Which solvable potential comes closest to a deep Gaussian cluster potential with Coulomb repulsion?

In the continuum in three dimensions, H = −10.4∇² + V(r), in MeV and fm, with V(r) = −120e^(−0.2r²) + 6 erf(0.75r)/r. With n radial nodes, bound the level (n = 0, ℓ = 3) by pointwise comparison with solvable potentials. Errors, in brackets, are relative to the binding energy.

Bounds are rounded outwards (lower ones down, upper ones up). Errors and the gap come from the printed numbers.

Let U be V plus the centrifugal term. If U − W ≥ c everywhere, min–max puts each level above c plus W's level, and U − W ≤ c puts it below. Each c is proved in interval arithmetic, for rounded parameters. Only some of the forms tried are listed. On each side the last is the best, leaving aside any that barely improves on a simpler one. Errors are measured from the middle of the node count's interval.

For n = 0, ℓ = 3, U = −120e^(−0.2r²) + 6 erf(0.75r)/r + 124.8/r², and a validated node count gives −4.746 < E < −4.745.
- The Morse form, W = 10.4[α²b²(e^(−2α(r − s)) − 2e^(−α(r − s)))], has the level 10.4[−α²(b − n − ½)²] if b > n + ½, on the whole line, which only lowers it. With α = 1.3, s = 1.71 and b = 1.12: W = 22.0473344[e^(−2.6(r − 1.71)) − 2e^(−1.3(r − 1.71))] and U − W ≥ −0.033, tightest at r ≈ 2.1 and ∞. Adding 10.4[−(1.3·0.62)²] ≈ −6.756 gives E ≥ −6.79 (43%).
- The Kratzer form, W = 10.4[s(s − 1)/r² − b/r], has the level 10.4[−b²/(2n + 2s)²]. With s = 6.07 and b = 34.8: W = 320.05896/r² − 361.92/r and U − W ≤ 81.565, tightest at r ≈ 1.5 and 2.6. Adding 10.4[−(34.8/12.14)²] ≈ −85.458 gives E ≤ −3.89 (18%).
- The Pöschl–Teller form, W = 10.4[α²s(s − 1)/sinh²(αr) − α²b(b + 1) sech²(αr)], has the level 10.4[−α²(b − s − 2n)²] if b > s + 2n. With α = 0.49, s = 4.18 and b = 6.93: W = 33.191654496/sinh²(0.49r) − 137.224583496 sech²(0.49r) and U − W ≤ 14.459, tightest at r ≈ 1.5 and 2.8. Adding 10.4[−(0.49·2.75)²] ≈ −18.884 gives E ≤ −4.42 (6.9%).
The gap is 50%. This is how far the two best curves lie from U:
r | 1.2 | 1.7 | 2.3 | 3.1 | 4.1
probability inside r | 2% | 17% | 52% | 86% | 98%
Morse, below | 3.25 | 1.22 | 0.26 | 4.04 | 6.69
Pöschl–Teller, above | 0.54 | 0.09 | 0.16 | 0.16 | 2.68